Spin conditions in density-matrix bounds: fluoronitrene (NF), (8e, 6o)

The bond length is set to 1.29 Å. H is the Coulomb Hamiltonian of 8 electrons in the 6 natural orbitals of a CASSCF/cc-pVDZ solution, averaged equally over ³A₂ and ¹A₂, with 4 inner orbitals (4 a₁) kept full. This finite model is defined by its integrals in double precision, and its lower bounds say nothing about the continuum.

Orbitals (C2v labels; main atomic weights):
1 (b₁), 2 (b₂): F 2pπ
3 (a₁): σ; F 2p 63%, N 2p 34%
4 (b₁), 5 (b₂): N 2pπ
6 (a₁): σ*; N 2p 53%, F 2p 26%

The determinant Φ with occupations |222110⟩ and unpaired spins up lies at −153.7721 hartree. E is H's lowest triplet eigenvalue, in millihartree (mEh) from there, and −E will be called the correlation energy. How much does each way of imposing the spin tighten the lower bound, and can the bounds order the triplet and the singlet of this H?

Energy bounds are rounded outwards (lower ones down, upper ones up). The gaps and percentages that follow come from the printed numbers.

⟨H⟩ is linear in the one- and two-electron density matrices (the moments), so its minimum under conditions that every state obeys is a lower bound, here certified in interval arithmetic. The minimizing moments are called the optimum. With annihilators a, occupations n = a†a and their total N, ⟨B†B⟩ ≥ 0 for any linear combination B of monomials aa (D), a†a† (Q) or a†a (G). For aaa (T1) or a†aa (T2), the three-electron terms cancel in ⟨B†B + BB†⟩ ≥ 0. T2′ is ⟨B†B + CC†⟩ ≥ 0, where C is of type a†aa and B adds single annihilators to it.

Full CI (28 ³A₂ functions) gives a state Ψ with the leading weights |222110⟩ 0.971, |220112⟩ 0.012, |121211⟩ 0.0061, |211121⟩ 0.0061, |221111⟩ 0.0015, |112220⟩ 0.0014 and occupations 1.991, 1.991, 1.961, 1.009, 1.009, 0.040. Ψ proves E ≤ −56.823 and is numerically exact, so a lower bound's gap to that is its own slack. The lowest singlet (¹A₁, led by |222200⟩ 0.484, |222020⟩ 0.484) is at most 2.806 and the lowest quintet (⁵B₁, led by |212111⟩ 0.964, |112211⟩ 0.021) is at most 553.5.

With only ⟨X(N − 8)⟩ = 0, for X = 1 or a†a, every spin is admitted. ⟨X(S_z − 1)⟩ = 0 admits every S ≥ 1. ⟨S²⟩ = 2 on spin-averaged moments admits mixtures, such as 2/3 singlet and 1/3 quintet (2/3×0 + 1/3×6 = 2). Those trial states give 2/3×2.806 + 1/3×553.5 ≈ 186.4, which is above E, so this mixture does no harm. One can also fix ⟨S²⟩ together with any S_z of the triplet. In the top component, S_z = 1, which is Ψ's and has 5 ↑ and 3 ↓ electrons, ⟨S₋S₊⟩ = 2 − 1×2 = 0, so ⟨XS₊⟩ = 0 as well.

Lower bounds on E, with gaps over the correlation energy:
imposed | moments | DQG | DQG+T1 | DQG+T1+T2′ | seconds | ⟨S²⟩ at DQG
no spin | 120 | −60.48 (6.4%) | −58.93 (3.7%) | −57.108 (0.50%) | 0.2/0.3/0.8 | 1.99
S², averaged | 120 | −60.32 (6.2%) | −58.455 (2.9%) | −57.108 (0.50%) | 0.2/0.2/0.7 | 2.00
S_z = 1 alone | 276 | −57.526 (1.2%) | −57.435 (1.1%) | −56.855 (0.056%) | 0.3/0.6/2.8 | 2.00
S², S_z = 0 | 276 | −59.66 (5.0%) | −58.214 (2.4%) | −57.058 (0.41%) | 0.3/0.6/2.5 | 2.00
S², S_z = 1, S₊ | 276 | −57.525 (1.2%) | −57.432 (1.1%) | −56.852 (0.051%) | 0.4/0.6/2.8 | 2.00

The top component closes 80% of the averaged DQG gap.

Even in the top component, the DQG optimum violates T1, for example on orbitals 1, 2 [F 2pπ], 3 [σ] and 6 [σ*]. Take B₁ = a₃↓a₂↓a₂↑, B₂ = a₃↓a₁↓a₁↑ and B₃ = a₆↓a₆↑a₃↓ (braces are anticommutators).
rounded mean of | Ψ | DQG
{B₁†, B₁} = n₂↑n₂↓n₃↓ + (1−n₂↑)(1−n₂↓)(1−n₃↓) = 1 − n₂↑ − n₂↓ − n₃↓ + n₂↑n₂↓ + n₂↑n₃↓ + n₂↓n₃↓ | 0.97577 | 0.97510
{B₂†, B₂} = n₁↑n₁↓n₃↓ + (1−n₁↑)(1−n₁↓)(1−n₃↓) | 0.97577 | 0.97510
{B₃†, B₃} = n₃↓n₆↑n₆↓ + (1−n₃↓)(1−n₆↑)(1−n₆↓) | 0.00044 | 0.00029
{B₁†, B₂} = [n₃↓ + (1−n₃↓)]a†₂↑a†₂↓a₁↓a₁↑ = a†₂↑a†₂↓a₁↓a₁↑ | 0.00021 | 0.00022
{B₁†, B₃} = [n₃↓ + (1−n₃↓)]a†₂↑a†₂↓a₆↓a₆↑ = a†₂↑a†₂↓a₆↓a₆↑ | −0.01437 | −0.01477
{B₂†, B₃} = [n₃↓ + (1−n₃↓)]a†₁↑a†₁↓a₆↓a₆↑ = a†₁↑a†₁↓a₆↓a₆↑ | −0.01437 | −0.01477
For B = B₁ + B₂ + 49B₃, the last column gives ⟨B†B + BB†⟩ = 0.97510 + 0.97510 + 2401×0.00029 + 2×0.00022 − 98×0.01477 − 98×0.01477 = −0.24799, against 0.19188 in Ψ. Alone, this 3×3 block gives E ≥ −57.497, closing 4.0% of the gap.

There too, the DQG optimum violates T2, for example on orbitals 1 [F 2pπ], 4 [N 2pπ] and 6 [σ*]. Take B₁ = a†₁↑a₆↓a₄↓ and B₂ = a†₆↑a₄↓a₁↓.
rounded mean of | Ψ | DQG
{B₁†, B₁} = (1−n₁↑)n₄↓n₆↓ + n₁↑(1−n₄↓)(1−n₆↓) = n₁↑ − n₁↑n₄↓ − n₁↑n₆↓ + n₄↓n₆↓ | 0.97599 | 0.97532
{B₂†, B₂} = n₁↓n₄↓(1−n₆↑) + (1−n₁↓)(1−n₄↓)n₆↑ | 0.00022 | 0.00016
{B₁†, B₂} = [n₄↓ + (1−n₄↓)]a†₆↑a†₆↓a₁↓a₁↑ = a†₆↑a†₆↓a₁↓a₁↑ | −0.01437 | −0.01477
In the last column the cross term's size exceeds the Cauchy–Schwarz limit √(0.97532×0.00016) = 0.01249. For B = B₁ + 50B₂, ⟨B†B + BB†⟩ = 0.97532 + 2500×0.00016 − 100×0.01477 = −0.10168, against 0.08899 in Ψ. Alone, this 2×2 block gives E ≥ −57.522, closing 0.4% of the gap.

With averaged moments, the DQG optimum violates T1, for example on orbitals 3 [σ] and 6 [σ*]. For B = a₆↑a₃↓a₃↑, {B†, B} = n₃↑n₃↓n₆↑ + (1−n₃↑)(1−n₃↓)(1−n₆↑) = 1 − n₃↑ − n₃↓ − n₆↑ + n₃↑n₃↓ + n₃↑n₆↑ + n₃↓n₆↑ has the mean 0.0004 in the averaged Ψ, but −0.0014 in that optimum.

The singlet is bounded with averaged moments and ⟨S²⟩ = 0. With the top component's bounds and the two trial energies, that encloses its height above the triplet.
conditions | singlet ≥ | at least | at most
DQG | 0.63 | 0.63 − (−56.823) = 57.453 | 2.806 − (−57.525) = 60.331
DQG+T1 | 1.004 | 1.004 − (−56.823) = 57.827 | 2.806 − (−57.432) = 60.238
DQG+T1+T2′ | 2.496 | 2.496 − (−56.823) = 59.319 | 2.806 − (−56.852) = 59.658
DQG proves that the triplet is the lower of the two in these orbitals, and the last rung pins the splitting to a width of 0.339, or 0.57% of the trial energies' difference.